Jaynes–Cummings–Hubbard model on the diamond lattice at filling 1

Each site of the infinite diamond lattice holds any number of photons a, and one two-level atom with lowering operator σ, so that n = a†a + σ†σ counts excitations. A site has 4 neighbours.
H = −Σ_⟨ij⟩ K_ij + Σ u_i, with K_ij = a_i†a_j + h.c. and u = −30(a†σ + σ†a).
Bound e, the lowest energy per site at mean density ⟨n⟩ = 1.

Bounds and percentage ranges are rounded outwards (lower ends down, upper ends up). Gaps and other percentages come from the printed numbers.

Anderson's bound writes H as a sum of overlapping cluster Hamiltonians h, each at least its lowest level. A chemical potential handles the density: replacing u by v = u + 18n shifts e by 18. Each h conserves N = Σ n, so small N can be diagonalized (levels at or near the minimum are rounded down, to certified floors). For the tail of large N, h is bounded by a sum of one-site floors, since ±K_ij ≤ n_i + n_j, and a tangent to the lower polariton, −30√n, gives u ≥ −45/2 − 10n.
A bond has h = −K₁₂ + ¼(v₁ + v₂). On |σ, σ⟩, |a, σ⟩, |a, a⟩, |aσ, 0⟩, |a², 0⟩ (symmetrized) it is [9, −(15/2)√2, 0, 0, 0; −(15/2)√2, 9, −(15/2)√2, −1, 0; 0, −(15/2)√2, 9, 0, −2; 0, −1, 0, 9, −(15/2)√2; 0, 0, −2, −(15/2)√2, 9]. For N = 0…4 the lowest levels are 0, −3.517, −6.3159, −6.263, −5.672. For whole n the floor is n − 5.625 ≥ n − 5.625 on each end, so h ≥ N − 11.25, which is at least −6.25 from N = 5 on. So e ≥ −18 + 2 × (−6.3159) ≥ −30.632.

Trial states bound e from above. The best Gutzwiller product of one-site states that was found has n = 1. On-site energy −30 and hopping 0 give e ≤ −30.000. Products of clusters of 2 sites, holding 1/4 of the bonds, give −30.041. Those of 4 sites, holding 3/8 of the bonds, give −30.062. A pair gas starts from n = 1 everywhere, each site in its lowest state, with energy −30. Exciting a bond to the normalized first-order correction to its two sites costs Δ = 300/17, with matrix element τ = 1.213. Let ψ be the square root of a distribution that excites disjoint bonds with weight y² each, y = 0.067. As ψ ≥ 0 and no off-diagonal element of H is positive, other hops can be dropped, and a bond that is excited with probability w adds at most w(Δ − 2τ/y). The monomer–dimer recursion gives w ≥ 0.004352. With 2 bonds per site that adds at most −0.161, so e ≤ −30.161.

In the table, a cluster's bonds first have equal weights within a class, each with its share of its ends. Then each u, n and bond gets its own weight. The chemical potential is optimized for every entry. Sectors up to the listed N are certified one by one, on symmetric states, which hold the lowest level by Perron–Frobenius. A star is all the bonds at one site. Gaps from the reweighted bounds to −30.161 are relative to T = 0.315, the size of the retained hopping energy in the pair gas.
clusters | sites | N ≤ | states in the largest sector | e ≥ (equal) | e ≥ (reweighted) | gap | seconds
bonds | 2 | 18 | 37 | −30.632 | −30.632 | 150% | 0.08
pairs of adjacent bonds | 3 | 16 | 529 | −30.453 | −30.411 | 79% | 2
stars | 5 | 26 | 31857 | −30.293 | −30.248 | 28% | 22
hexagons | 6 | 15 | 35836 | −30.342 | −30.342 | 57% | 5

Once averaged over the lattice's symmetries, a state has the same ⟨n⟩, ⟨u⟩ and ⟨K⟩ throughout each class, and reweighting exploits that. The optimum of the equally weighted stars has these uncertified averages:
part | averages | its best share of the class's u or K
α: 1 site of degree 4 | ⟨n⟩ = 1.00, ⟨u⟩ = −29.51 | 0.77
β: 4 sites of degree 1 | ⟨n⟩ = 1.00, ⟨u⟩ = −29.80 | 0.23
4 bonds α–β | ⟨K⟩ = 0.32 | 1.00
After reweighting, ⟨u⟩ = −29.65 to −29.64 on sites and ⟨K⟩ = 0.30 on bonds. Leaving the weights of n or of u unoptimized gives −30.278 or −30.293. With all weights free, also making equivalent sites agree on every P(n) up to n = 4 gives −30.246. Thus −30.246 ≤ e ≤ −30.161, and the Gutzwiller bound is too high by 51% to 79% of T.

With the hopping scaled by s, using reweighted pairs of adjacent bonds:
s | e ≥ | Gutzwiller e ≤
1/4 | −30.023 | −30.000
1/2 | −30.094 (limited by the tail) | −30.000
3/4 | −30.222 | −30.000
5/4 | −30.663 | −30.005
3/2 | −30.978 | −30.157
2 | −31.777 | −30.849
As e is concave in s, the true hopping energy at s = 1 is at least (−31.777 + 30.161)/1 = −1.616 and at most (−30.161 + 30.023)/0.75 = −0.184.